Stability against breakup of a negative biexciton with hole mass 3 and electron mass 1 in a plane

Five point charges move in a continuous plane, with H = Σ pᵢ²/2mᵢ + Σᵢ<ⱼ qᵢqⱼ/rᵢⱼ and ħ = 1. Particles 1 to 5 have charges +1, +1, −1, −1, −1 and masses 3, 3, 1, 1, 1. E is the bottom of the spectrum, at zero total momentum. No exclusion principle is imposed, as if identical particles were bosons or all had different internal states. Labels such as 13 name groups of particles. Is there a bound state, and by how much?

All bounds are rounded outwards (lower ones down, upper ones up). Percentages come from the printed numbers and, except the first trial function's, are rounded down.

By the HVZ theorem the continuum starts at the lowest breakup into two fragments. A trial energy proves binding only against lower bounds on those. A fragment with no attraction counts as 0, and a pair with attraction −g/r and ν = 1/mᵢ + 1/mⱼ has −2g²/ν. Triples are bounded below by a verified local energy (Barta) or by their pairs, and quadruples by a splitting into triples. Upper bounds come from Gaussians or from their own breakups. Rounded outwards:
13, 14, 15, 23, 24, 25: g = 1, ν = 4/3, energy −1.5
123, 124, 125: [−1.7412, −1.7306], at least 15% below its pair 13
134, 135, 145, 234, 235, 245: [−1.6876, −1.6706], at least 11% below its pair 13
1234, 1235, 1245: [−3.9745, −3.3418]
1345, 2345: [−2.2560, −1.6706]

The breakups, up to symmetry, are:
fragments | their charges | energy
1234 + 5 | 0, −1 | [−3.9745, −3.3418]
134 + 25 | −1, 0 | [−3.1876, −3.1706]
123 + 45 | +1, −2 | [−1.7412, −1.7306]
1345 + 2 | −2, +1 | [−2.2560, −1.6706]
345 + 12 | −3, +2 | 0
The lowest is 1234 + 5.

A first trial function is exp(−Σ aᵢⱼrᵢⱼ²), with a₁₃ = a₁₄ = a₁₅ = a₂₃ = a₂₄ = a₂₅ = 0.24 and the rest zero. Its kinetic energy is Σaν ≈ (6 × 0.24 × 4/3) ≈ 1.92. Each ⟨1/r⟩ is √(2π/Ω), where Ω is the pair's resistance in a network of conductances aᵢⱼ: Ω₁₂ = 2.778, Ω₁₃ = Ω₁₄ = Ω₁₅ = Ω₂₃ = Ω₂₄ = Ω₂₅ = 2.778, Ω₃₄ = Ω₃₅ = Ω₄₅ = 4.167. The potential energy is 1.504 − 6 × 1.504 + 3 × 1.228 ≈ −3.84. The total, about −1.92, is 52% short of −3.9745.

Sums of such Gaussians, symmetrized and with every aᵢⱼ locally optimized as a random search adds terms, under a growing cap on their widths, give in ball arithmetic the upper bounds U. Margins are relative, and rounded down.
Gaussians | U | margin below −3.9745 | below −3.3418 (no proof) | seconds
1 | −3.04 | −23.6% | −9.04% | 0.05
4 | −3.55 | −10.7% | 6.23% | 0.2
12 | −3.72 | −6.41% | 11.3% | 1.1
35 | −3.7511 | −5.63% | 12.2% | 3.6
100 | −3.7554 | −5.52% | 12.3% | 13
300 | −3.7559 | −5.51% | 12.3% | 72

The best U is 0.41 below the fragments' own upper bound, but two upper bounds prove nothing. Binding stays unproved until 1234 + 5 can be shown to lie above −3.7559. A separate splitting of H into triples gives E ≥ −5.812, so the binding energy is at most 2.48.

In the last trial state (⟨1/r⟩ is rounded so as to raise the energy, and ⟨r⟩ is uncertified):
pairs | qᵢqⱼ | ⟨1/r⟩ | ⟨r⟩ | ⟨r⟩ of the pair alone
12 | +1 | 1.4430 | 0.998 | –
13, 14, 15, 23, 24, 25 | −1 | 2.0517 | 1.02 | 0.667
34, 35, 45 | +1 | 1.1186 | 1.42 | –